A strict-correlation bound on the ground state of four electrons hopping on 8 sites of a square lattice

A finite lattice model has four spin-polarized electrons, at most one per site. The sites are A (1,0), B (2,0), C (0,1), D (1,1), E (2,1), F (0,2), G (1,2), H (2,2):

    A B
  C D E
  F G H

The Coulomb pair energy 36/r is rounded to w = 36, 25, 18, 16, 13 at squared distances r² = 1, 2, 4, 5, 8. A trap 2r² around D gives the rounded site energies v = A 2, B 4, C 2, D 0, E 2, F 4, G 2, H 4. With n_i counting the particles on site i, the Hamiltonian is Ĥ = T + Σ v_i n_i + W, where W is the total repulsion and T hops with amplitude −t = −2 along the bonds AB, AD, BE, CD, CF, DE, DG, EH, FG, GH. E₀ is its lowest eigenvalue.

Bounds are rounded outwards (lower ones down, upper ones up). Gaps come from the printed numbers.

The pair energies are
   B  C  D  E  F  G  H
A 36 25 36 25 16 18 16
B    16 25 36 13 16 18
C       36 18 36 25 16
D          36 25 36 25
E             16 25 36
F                36 18
G                   36

Upper bounds. Without hopping, a best configuration (list of occupied sites) is ABFH, with repulsion 36 + 16 + 16 + 13 + 18 + 18 = 117 and site energy 14, so E₀ ≤ 131. A trial vector from diagonalizing 70 states gives E₀ ≤ 128.30, with ⟨n⟩ = A 0.44, B 0.96, C 0.44, D 0.16, E 0.03, F 0.96, G 0.03, H 0.98. Gaps are relative to the 2.70 that hopping gains.

Lower bounds. For any potential u, Ĥ = (T + Σ (v_i + u_i) n_i) + (W − Σ u_i n_i). The first part describes free fermions, and is at least the sum of its lowest filled levels, which are rounded down here. The second is classical, and is at least its minimum over the 70 configurations.
1. Take u = 0. The filled levels sum to −3.80 + 0.00 + 0.71 + 2.00 = −1.09. The classical minimum is 117, at ABFH (tied with BCFH). So E₀ ≥ 115.91 (gap 459%).
2. Take u = −v, which leaves bare hopping. The filled levels sum to −5.36 − 2.83 − 1.84 + 0.00 = −10.03. The classical minimum is 117 + 14 = 131, at ABFH (tied with BCFH). So E₀ ≥ 120.97 (gap 271%).
3. Take the mean field of the trial occupations, Σ_{j≠i} w_ij ⟨n_j⟩, rounded and shifted: u = (29, 4, 29, 51, 56, 4, 56, 0). The filled levels sum to 3.84 + 7.74 + 7.74 + 30.77 = 50.09. The classical minimum is 136 − 170 = −34, at ACEG. So E₀ ≥ 16.09 (gap 4156%).
4. Maximize over u, which is Kohn–Sham theory with the strictly correlated functional, and round: u = (6, 1, 6, 13, 7.5, 1, 7.5, 0). The filled levels sum to 2.07 + 3.45 + 3.87 + 7.84 = 17.23. The classical minimum is 117 − 8 = 109, at ABFH (tied with ACEG, BCFH and BDFH). So E₀ ≥ 126.23 (gap 77%).

Before u is rounded, mixtures of the free ground states and of the classical minima share one density, A 0.46, B 0.86, C 0.46, D 0.22, E 0.14, F 0.86, G 0.14, H 0.86 (uncertified). The determinant of the filled levels is itself a trial state, with energy at most 131.8. The gap of 2.07 has two sources: the trial vector lies 1.27 above step 4's sum of levels and 0.80 above its classical minimum. Eight of the vector's likeliest configurations are
configuration | repulsion W | Σu | W − Σu above its minimum | probability
ABFH | 36 + 16 + 16 + 13 + 18 + 18 = 117 | 8 | 0 | 0.373
BCFH | 16 + 13 + 18 + 36 + 16 + 18 = 117 | 8 | 0 | 0.373
BDFH | 25 + 13 + 18 + 25 + 25 + 18 = 124 | 15 | 0 | 0.150
ABCH | 36 + 25 + 16 + 16 + 18 + 16 = 127 | 13 | 5 | 0.019
ACFH | 25 + 16 + 16 + 36 + 16 + 18 = 127 | 13 | 5 | 0.019
AEFH | 25 + 16 + 16 + 16 + 36 + 18 = 127 | 14.5 | 3.5 | 0.014
BCGH | 16 + 16 + 18 + 25 + 16 + 36 = 127 | 14.5 | 3.5 | 0.014
ABFG | 36 + 16 + 18 + 13 + 16 + 36 = 135 | 15.5 | 10.5 | 0.0056

Changing the hopping, with u optimized anew and each gap relative to that hopping's gain:
t | E₀ ≥, with u = 0 | E₀ ≥, best u | E₀ ≤ | gap
1 | 120.3 | 129.58 | 130.25 | 89%
2 | 115.9 | 126.23 | 128.30 | 77%
8 | 86.4 | 98.66 | 106.98 | 35%
20 | 26.4 | 39.35 | 51.58 | 15%
80 | −273.9 | −260.60 | −245.54 | 4.0%